TM gap above band 3 of a hexagonal photonic crystal of round rods, with plane group p3

Light in the plane of an infinite crystal obeys −∇²E = (2πν)² εE, for the field perpendicular to the plane, where ν is 1 over the vacuum wavelength. The cell is spanned by two unit vectors 120° apart. With centres in fractional coordinates, ε = 4 in a disc of radius 0.07 centred at (1/3, 2/3); ε = 4 in discs of radius 0.1 centred at (0, 0.3), (0.3, 0) and (0.7, 0.7); and ε = 1 elsewhere. Bound max ν₃(k) and min ν₄(k) over the Brillouin zone.

Bounds, including that on |k|, are rounded outwards (lower ones down, upper ones up). So are the percentages that bound gap/midgap, which come from the printed bounds on ν.

Wave vectors are listed in the reciprocal basis, so exp(2πi G·r) is periodic for integers G = (h, j), and |G|² = (4/3)[h² + hj + j²]. The discs fill f = π×0.07²/(√3/2) ≈ 0.01778 and 3×π×0.1²/(√3/2) ≈ 0.1088 of the cell. So ε has mean 1.380 and Fourier coefficients 3 × Σ f F S, where F = 2J₁(x)/x at x = 2π|G| × radius, and S is the mean of exp(−2πi G·r) over the centres. These are the first few, with each entry calculated from unrounded values:

G | G² | x | F | S | coefficient
(1, 0) | 4/3 | 0.51, 0.73 | 0.968, 0.936 | −0.5 − 0.866i, 0.127 | 0.013 − 0.045i
(1, 1) | 4 | 0.88, 1.26 | 0.906, 0.815 | 1, −0.476 − 0.830i | −0.078 − 0.221i
(2, 0) | 16/3 | 1.02, 1.45 | 0.876, 0.759 | −0.5 + 0.866i, −0.206 | −0.074 + 0.040i
(1, 2) | 28/3 | 1.34, 1.92 | 0.791, 0.605 | −0.5 + 0.866i, −0.103 − 0.317i | −0.041 − 0.026i
(2, 1) | 28/3 | 1.34, 1.92 | 0.791, 0.605 | −0.5 − 0.866i, −0.103 − 0.317i | −0.041 − 0.099i
(3, 0) | 12 | 1.52, 2.18 | 0.737, 0.514 | 1, 0.873 | 0.186
(2, 2) | 16 | 1.76, 2.51 | 0.660, 0.393 | 1, −0.436 + 0.709i | −0.021 + 0.091i

Write [g] for a function's matrix in the kept plane waves. Ritz's method, with [ε], gives upper bounds. By Cauchy–Schwarz, multiplication by a positive g is at least the operator that is [1/g]⁻¹ on those waves and 0 on the rest. Apply that to g = c − ε, with a constant c > 4. The omitted waves then decouple and see ε = c. So replacing [ε] by c − [1/g]⁻¹ gives lower bounds, so long as each omitted wave has |k + G|² ≥ cν².

Symmetry and time reversal leave 1/6 of the zone, a triangle with corners Γ = (0, 0), K′ = (2/3, −1/3) and K = (1/3, 1/3). There |k| ≤ 0.667, so c = (least omitted |G| − 0.667)²/1.08², rounded down, serves up to ν = 1.08. Where a coarse search puts the edges:

waves | next G² | c | ν₃ at Γ | ν₄ at M = (1/2, 0) | time
13 | 16/3 | 2.31 | ≤ 0.847, no lower bound | ≤ 0.926, no lower bound | 5 ms
43 | 52/3 | 10.4 | [0.798, 0.818] | [0.896, 0.917] | 14 ms
121 | 48 | 33.6 | [0.8121, 0.8148] | [0.9103, 0.9123] | 75 ms
349 | 388/3 | 98.2 | [0.81391, 0.81439] | [0.91155, 0.91195] | 0.98 s

With 349 waves, the symmetry points and corners have:

k | vacuum ν² | ν₃ | ν₄
Γ | 0, 4/3 (×6) | [0.813, 0.815] | [0.952, 0.954]
M = (1/2, 0) | 1/3 (×2), 1 (×2) | [0.753, 0.754] | [0.911, 0.912]
K′ | 4/9 (×3), 16/9 (×3) | [0.573, 0.574] | [1.011, 1.012]

The quadratic form is convex in k. So on a triangle, the top Ritz value in the centre's three lowest states is greatest at a corner, and bounds ν₃ from above. Five triangles give ν₃ ≤ 0.8698:

corners | its ν there
Γ, (1/3, −1/6), (1/6, 1/6) | 0.8698, 0.7890, 0.7890
(1/6, 1/6), (1/3, −1/6), (1/3, 1/12) | 0.7591, 0.8194, 0.7495
(1/6, 1/6), (1/3, 1/12), K | 0.7288, 0.7493, 0.5801
(1/3, −1/6), (1/2, 0), K | 0.8591, 0.7639, 0.6701
(1/3, −1/6), K′, (1/2, 0) | 0.7313, 0.5828, 0.7961

For ν₄, take the lower-bound form, replace it by its tangent in k at the centre, and add a large penalty, of rank three, on its own three lowest states there. The least eigenvalue is then at most ν₄², and concave in k, so it's least at a corner. Five triangles give ν₄ ≥ 0.8637, as the worst cell keeps the better bound that the same test gave on a larger cell, from which it was cut:

corners | its ν there | bound kept from a larger cell
Γ, (1/3, −1/6), K | 0.8940, 0.8673, 0.9210 | –
(1/3, −1/6), (1/2, −1/4), (1/2, 0) | 0.9526, 0.9832, 0.8677 | –
(1/3, −1/6), (1/2, 0), (1/3, 1/12) | 0.9295, 0.9001, 0.8986 | –
(1/3, 1/12), (1/2, 0), K | 0.9282, 0.8750, 0.9965 | –
(1/2, −1/4), K′, (1/2, 0) | 0.9849, 1.0044, 0.8580 | 0.8637 on (1/3, −1/6), K′, (1/2, 0)

Now bisect the worst cell repeatedly, each half keeping its parent's bound if that is better.

triangles | max ν₃ ≤ | min ν₄ ≥ | gap/midgap ≥ | time
1 + 1 | 0.9295 | 0.8525 | not proved | 0.5 s
5 + 5 | 0.8698 | 0.8637 | not proved | 3.3 s
20 + 20 | 0.8147 | 0.8986 | 9.7% | 13 s
80 + 80 | 0.8144 | 0.9115 | 11.2% | 52 s
80 + 240 | 0.8144 | 0.9115 | 11.2% | 140 s

So 0.8144 < ν < 0.9115 has no TM mode. Conversely ν₃ ≥ 0.81391 at Γ and ν₄ ≤ 0.91195 at M = (1/2, 0), which encloses both edges and limits the ratio to 11.4%. Before rounding, the cutoff's uncertainty in those two levels makes up nearly all of the enclosures' combined width. Those two Ritz states hold 72% and 31% of their electric energy where ε = 4.

TE modes fill this gap: band 2 runs from below 0.54 at M = (1/2, 0) to above 1.019 at Γ.

With 151 waves and other sizes:

radius | max ν₃ | min ν₄
0.055, 0.085 | [0.864, 0.869] | [0.945, 0.948]
0.065, 0.095 | [0.828, 0.832] | [0.922, 0.925]
0.075, 0.105 | [0.795, 0.799] | [0.896, 0.899]
0.085, 0.115 | [0.766, 0.770] | [0.868, 0.872]

Raising ε anywhere lowers every frequency, so 0.832 < ν < 0.896 stays free of TM modes even if each radius errs independently by up to 0.005.